Order of two Bloch levels at Γ in a simple cubic lattice with space group Pm3̄n

A particle in the infinite continuum has H = −∇² + V, with

V = −0.8 C₁ + C₂
C₁ = cos 2x + cos 2y + cos 2z
C₂ = cos 2x cos y − cos 2x cos z + cyclic

Lengths are in units of a/2π and energies of (2πħ/a)²/2m, for a cube of side a. Reciprocal vectors G = (h, j, l) have integer entries, and |G|² = h² + j² + l².

At Bloch vector k = (0, 0, 0), sector A is even under (x, y, z) → (−x, y, z), and odd under (x, y, −z) and (−y + π, −x + π, z + π). Sector B is even under (−y, z, x), and odd under (x + π, z + π, y + π). Bound their lowest levels, E_A and E_B, and Δ = E_B − E_A. “+ cyclic” adds the two images, under x → y → z → x, of all the terms before it in its sum.

Bounds are rounded outwards (lower ones down, upper ones up), and each term in a sum's upper bound is rounded up. Percentages, and bounds on Δ for this V, come from the printed numbers.

Term by term V ≥ −(0.8×3 + 1×6) = −8.4, and subdividing the cell proves V ≥ v = −4.81.

Sector A has symmetrized waves of kinetic energy 1, 2, 3, …, of which seven are needed.

function | kinetic energy t | mean square
f₁ = sin z | 1 | 1/2
f₂ = cos x sin z − cos y sin z | 2 | 1/2
f₃ = cos 2x sin z + cos 2y sin z | 5 | 1/2
f₄ = cos 2x cos y sin z − cos x cos 2y sin z | 6 | 1/4
f₅ = cos 2x sin 2z − cos 2y sin 2z | 8 | 1/2
f₆ = sin 3z | 9 | 1/2
f₇ = cos x sin 3z − cos y sin 3z | 10 | 1/2

C₁f₁ = −(1/2) f₁ + f₃ + (1/2) f₆
C₂f₁ = −(1/2) f₂ + f₄ − (1/2) f₅ + (1/2) f₇
Vf₁ = 0.4 f₁ − 0.5 f₂ − 0.8 f₃ + f₄ − 0.5 f₅ − 0.4 f₆ + 0.5 f₇

So f₁ has energy θ = 1 + 0.4 = 1.4, and squared couplings (after normalization) w₂ = 0.5² = 0.25, w₃ = 0.8² = 0.64, w₄ = 1²/2 = 0.5, w₅ = 0.5² = 0.25, w₆ = 0.4² = 0.16 and w₇ = 0.5² = 0.25. W = V − v is nonnegative with mean 5.21 in f₁, so Cauchy–Schwarz gives W ≥ |Wf₁⟩⟨Wf₁|/⟨f₁, Wf₁⟩ (Aronszajn). This rank-one term lifts the lowest level of −∇² + v from −3.81 to at least E, for any E between that and the next level, −2.81, at which Σ w/(t + v − E) ≤ 5.21²/(E + 3.81) − 5.21. At E = −2.83 the left side is 0.25/0.02 + 0.64/3.02 + 0.5/4.02 + 0.25/6.02 + 0.16/7.02 + 0.25/8.02 ≤ 12.500 + 0.212 + 0.125 + 0.042 + 0.023 + 0.032 = 12.934 and the right is at least 22.488, so E_A ≥ −2.83. V averages 0 in f₂, so f₁ + u f₂ has energy (1.4 − u + 2 u²)/(1 + u²), and u = 0.57 gives E_A ≤ 1.12.

Sector B starts at t = 1, 3, 5, …, of which four are needed.

function | t | mean square
g₁ = cos x + cos y + cos z | 1 | 3/2
g₂ = cos 2x cos y + cos 2x cos z + cyclic | 5 | 3/2
g₃ = cos 3x + cos 3y + cos 3z | 9 | 3/2
g₄ = cos 3x cos y − cos 3x cos z + cyclic | 10 | 3/2

C₁g₁ = (1/2) g₁ + g₂ + (1/2) g₃
C₂g₁ = (1/2) g₄
Vg₁ = −0.4 g₁ − 0.8 g₂ − 0.4 g₃ + 0.5 g₄

Here θ = 1 − 0.4 = 0.6, and w₂ = 0.8² = 0.64, w₃ = 0.4² = 0.16 and w₄ = 0.5² = 0.25. Now W has mean 4.41, and E = −1.82 lies between −3.81 and −1.81. The sum is 0.64/2.01 + 0.16/6.01 + 0.25/7.01 ≤ 0.319 + 0.027 + 0.036 = 0.382, against 4.41²/1.99 − 4.41 ≥ 5.362, so E_B ≥ −1.82. V averages −0.4 in g₂, so g₁ + u g₂ has energy (0.6 − 1.6 u + 4.6 u²)/(1 + u²), and u = 0.19 gives E_B ≤ 0.45.

So far −2.94 ≤ Δ ≤ 3.28, which leaves the order open. Now let P project on a sector's n functions of least kinetic energy, listed above or not. Ritz's upper bound ignores the rest. Schur's lower bound keeps the couplings to them, but lowers V to −4.81 among them. Aronszajn's lowers W = V + 4.81 ≥ 0 to WP(PWP)⁻¹PW, and also bounds the second level, which Temple's inequality needs.

sector | n | Ritz (upper) | Schur | Aronszajn | Temple | (upper − best lower)/splitting | time
A | 1 | 1.40 | −2.88 | −2.83 | no bound | 3203% | 3 ms
A | 3 | 0.91 | −0.86 | −0.56 | no bound | 1113% | 5 ms
A | 7 | 0.41 | 0.15 | 0.19 | −0.84 | 167% | 4 ms
A | 16 | 0.286 | 0.251 | 0.254 | 0.003 | 24% | 5 ms
A | 37 | 0.26179 | 0.26109 | 0.26112 | 0.24962 | 0.51% | 6 ms
A | 83 | 0.2612008 | 0.2611993 | 0.2611993 | 0.2611540 | 0.0011% | 11 ms
B | 1 | 0.60 | −1.82 | −1.82 | no bound | 1833% | 4 ms
B | 3 | 0.45 | 0.33 | 0.34 | 0.01 | 83% | 3 ms
B | 7 | 0.3963 | 0.3918 | 0.3920 | 0.3619 | 3.3% | 3 ms
B | 16 | 0.39341 | 0.39320 | 0.39321 | 0.38992 | 0.15% | 4 ms
B | 37 | 0.39324404 | 0.39324367 | 0.39324367 | 0.39323091 | 0.00028% | 6 ms

Hence 0.13204287 ≤ Δ ≤ 0.13204474, and A is lower. The table's percentages take the splitting as 0.132043805. Among all the levels at this k (uncertified), E_A is shared by bands 4 to 6 and E_B is band 7.

First-order perturbation theory gives Δ = −0.8, with the wrong sign. Second order gives 1.4 − 0.25/1 − 0.64/4 − 0.5/5 − 0.25/7 − 0.16/8 − 0.25/9 ≈ 0.806508 for A, which is provably too high, by about 413% of |Δ|. For B it gives 0.6 − 0.64/4 − 0.16/8 − 0.25/9 ≈ 0.392222, which is provably too low, by about 0.77% of |Δ|.

By Hellmann–Feynman, ⟨C⟩ is a level's slope in that term's amplitude. The means in the converged states are uncertified, and the last column is proved.

term | mean in f₁ | in state A | in g₁ | in state B | Δ without the term
C₁ | −1/2 | 0.41 | 1/2 | 0.93 | [0.526, 0.527]
C₂ | 0 | −1.70 | 0 | −0.07 | [−0.799, −0.798]

Removing C₂ reverses the order.